The transverse-field Ising model on a triangulated polyhedron with 16 vertices, at Γ = 1.5

With Pauli matrices on 16 sites, H = C − Γ Σ Xᵢ and C = Σ J ZᵢZⱼ over 42 bonds:
J = 1 on the path 1–2–…–16, 1–3, 1–7, 1–8, 2–6, 2–7, 3–5, 3–6, 3–8, 4–8, 4–12, 4–13, 5–11, 5–12, 6–10, 6–11, 7–9, 7–10, 8–13, 9–13, 9–15, 10–15, 11–15, 11–16, 12–14, 12–16, 13–15, 14–16
Bound the lowest energy E₀.

Bounds are rounded outwards (lower ones down, upper ones up), and the values g(b) are rounded down before they are summed. Errors come from the printed bounds.

C is least, −14, in 338 configurations, such as {1,4,6,9,11,14} down, which frustrates 2–3, 2–7, 3–5, 3–8, 5–12, 6–11, 7–8, 7–10, 8–13, 10–15, 12–13, 12–16, 13–15, 15–16. So −14 − 16×1.5 = −38 ≤ E₀ ≤ −24, the energy with every X = 1. Give each site half of its bonds' energy, of size at most ½Σ|J|. Xᵢ anticommutes with that, so E₀ ≥ −4×√(1.5² + 2²) − 4×√(1.5² + 2.5²) − 8×√(1.5² + 3²) ≥ −48.495. That ignores frustration. Sharing out only 0.2C, and bounding the rest by C's minimum, E₀ ≥ −0.8×14 − 4×√(1.5² + 0.4²) − 4×√(1.5² + 0.5²) − 8×√(1.5² + 0.6²) ≥ −36.659.

No off-diagonal element is positive, so E₀ ≥ min Hψ/ψ over configurations, for any ψ > 0 (Barta). Take ψ = r^(C/2) with r = 0.81. If flipping site i raises C by 2bᵢ, then Hψ/ψ = Σ g(bᵢ) with g(b) = −b/2 − 1.5×0.81ᵇ, which is at least −3.424 at b = 6, −3.024 at 5, −2.646 at 4, −2.298 at 3, −1.985 at 2, −1.715 at 1, −1.5 at 0, −1.352 at −1, −1.287 at −2, −1.323 at −3, −1.485 at −4, −1.802 at −5, −2.312 at −6. The worst configuration at 7 of the 25 values of C:
C | configurations | down spins of the worst | Hψ/ψ
−14 | 338 | {1,4,6,9,11,14} | 2g(5) + 4g(4) + 2g(1) + 8g(0) ≥ −32.062
−12 | 1032 | {3,4,7,11,13,14} | 2g(6) + g(4) + 4g(2) + 2g(1) + 5g(0) + 2g(−1) ≥ −31.068
−10 | 2592 | {3,6,7,12,15} | 2g(6) + 2g(4) + 2g(2) + 2g(1) + 4g(0) + 2g(−1) + 2g(−2) ≥ −30.818
2 | 6748 | {1,4,6,9} | g(6) + 2g(5) + g(4) + 4g(0) + 2g(−1) + g(−2) + 5g(−4) ≥ −29.534
10 | 2330 | {1,6,12} | 2g(6) + g(4) + g(0) + g(−1) + 5g(−2) + 2g(−3) + 2g(−4) + g(−5) + g(−6) ≥ −28.511
18 | 330 | {3,7} | 2g(6) + 2g(0) + 2g(−2) + 4g(−3) + 2g(−4) + 4g(−6) ≥ −29.932
42 | 2 | {} | 4g(−4) + 4g(−5) + 8g(−6) ≥ −31.644
The other 18 values of C give at least −30.402, so Barta's bound is E₀ ≥ −32.062.

The eigenvector certifies −28.79073 ≤ E₀ ≤ −28.79072. It has mean X ≈ 0.85, and weight ≈ 0.14 on the 338 minima of C. Optimized Barta and Rayleigh bounds, with sizes counted after symmetry, and errors from that upper end relative to the 4.79072 that it gains below −24:
  log ψ ∝ C (1 parameter): −32.041 (68%) and −28.591 (4.2%)
  a weight per bond (8 parameters): −31.737 (61%) and −28.597 (4.0%)
  + ZᵢZⱼ at distance 2 (19 parameters, 0.2 s): −29.862 (22%) and −28.772 (0.39%)
  + all ZᵢZⱼ (26 parameters, 0.2 s): −29.704 (19%) and −28.780 (0.22%)
  + any function of each bᵢ (39 parameters, 0.6 s): −29.096 (6.4%) and −28.7882 (0.053%)
Minimizing ⟨H⟩ subject only to ⟨O†O⟩ ≥ 0 needs no enumeration. It gives −29.532 (15%; 82 moments) with O spanned by 1 and single Paulis, −29.532 (15%; 263 moments) with bond ZZ too and −28.881 (1.9%; 2372 moments, 9 s) with all bond strings.

The two simple lower bounds at other fields, each retuned, with wC shared out among the sites and the rest bounded by C's minimum:
Γ | w | anticommutation ≥ | r | Barta ≥ | E₀ ≤
0.25 | 0.05 | −17.83 | 0.61 | −16.49 | −15.49
1 | 0.15 | −29.13 | 0.764 | −25.42 | −22.40
3 | 0.4 | −59.32 | 0.8781 | −53.54 | −50.76
10 | 1 | −165.55 | 0.9548 | −162.22 | −160.96